Relaxation rate of a birth–death process with stimulated and spontaneous emission

A count n = 0, 1, 2, … rises by one at rate b(n) = 2(n + 1) (stimulated and spontaneous emission) and falls by one at rate d(n) = 0.1n(n − 1)(n − 2) + 20n/(n² + 25) (three-body loss + substrate-inhibited removal). Bound the generator's gap Δ, with no cut-off on n.

Bounds are rounded outwards (lower ones down, upper ones up), and the constant B in Hardy's inequality is rounded up. Percentages come from the printed bounds.

For any observable f, the differences f(n+1) − f(n) decay under a tridiagonal matrix whose row n is −d(n), a(n) = b(n) + d(n+1), −b(n+1). Constants drop out, so its lowest level is Δ. A positive trial vector with successive ratios v(n) gives Chen's Barta-type bound Δ ≥ inf κ(n), κ = a(n) − d(n)/v(n−1) − b(n+1)v(n).
With v = 1, κ = (3n⁶ + 3n⁵ + 127n⁴ − 43n³ + 580n² − 3150n − 8000)/[10(n² + 25)(n² + 2n + 26)], and runs −16/13, −1.39, −1.01, −0.0135, 1.65, 242/61, …. Its least value is at n = 1, and gives no bound.

From π(n+1)/π(n) = b(n)/d(n+1), the equilibrium π runs 0.0054, 0.014, 0.041, 0.103, 0.190, 0.237, 0.204, 0.124, 0.056, 0.019, 0.0053, …, with median 5. Hardy's inequality gives Δ ≥ 1/(4B), where B is the largest product of a tail's probability and the resistance Σ1/(πb) between it and the median. From the unrounded π, the largest on each side are 0.005388 × 116.5 for n ≤ 0 and 0.2069 × 0.7026 for n ≥ 7. So Δ ≥ 1/(4 × 0.628) ≥ 0.398.

To force κ ≥ x, take p(n) = b(n+1)v(n) from the pivots p(n) = a(n) − x − b(n)d(n)/p(n−1). Long values of b, d and a are shown to five digits, but used unrounded:
n | b | d | a | p at x = 1.33, rounded down | at 1.34, up
0 | 2 | 0 | 36/13 | 1.439 | 1.43
1 | 4 | 10/13 | 156/29 | 1.911 | 1.888
2 | 6 | 40/29 | 711/85 | 2.704 | 2.642
3 | 8 | 201/85 | 2532/205 | 4.025 | 3.851
4 | 10 | 892/205 | 18 | 5.859 | 5.362
5 | 12 | 8 | 1584/61 | 8.252 | 6.724
6 | 14 | 852/61 | 1365/37 | 11.86 | 6.471
7 | 16 | 847/37 | 51.398 | 19.18 | −6.544
8 | 18 | 35.398 | 70.098 | – | –
As p(7) ≥ b(8), continue with v = 1. Then κ(8 + j) − 1.33 ≥ (30j⁶ + 1470j⁵ + 31137j⁴ + 362088j³ + 2415721j² + 8653706j + 12613598)/[100(j² + 16j + 89)(j² + 18j + 106)] ≥ 0, so Δ ≥ 1.33. The pivot −6.544 shows that a finite block has a level at or below 1.34, so Δ ≤ 1.34.

The same two tests, with x optimized:
pivots kept | tail v | Δ ≥ | Δ ≤ | width over the best upper bound | seconds
2 | 1 | none | 1.89 | – | 0.2
3 | 1 | none | 1.58 | – | 0.2
5 | 1 | 0.631 | 1.391 | 57% | 0.2
7 | 1 | 1.314 | 1.3450 | 2.3% | 0.2
9 | 1 | 1.33434 | 1.33593 | 0.12% | 0.2
10 | 1 | 1.33492 | 1.33524 | 0.024% | 0.2
12 | 1 | 1.33503 | 1.33505 | 0.0015% | 0.2

So 1.33503 ≤ Δ ≤ 1.33505, a width of 0.0015% of the upper bound. Hardy reaches 30% of that bound. The test function n has ⟨b⟩/Var n ≈ 12.27/3.014, about 3.05 times that bound (uncertified).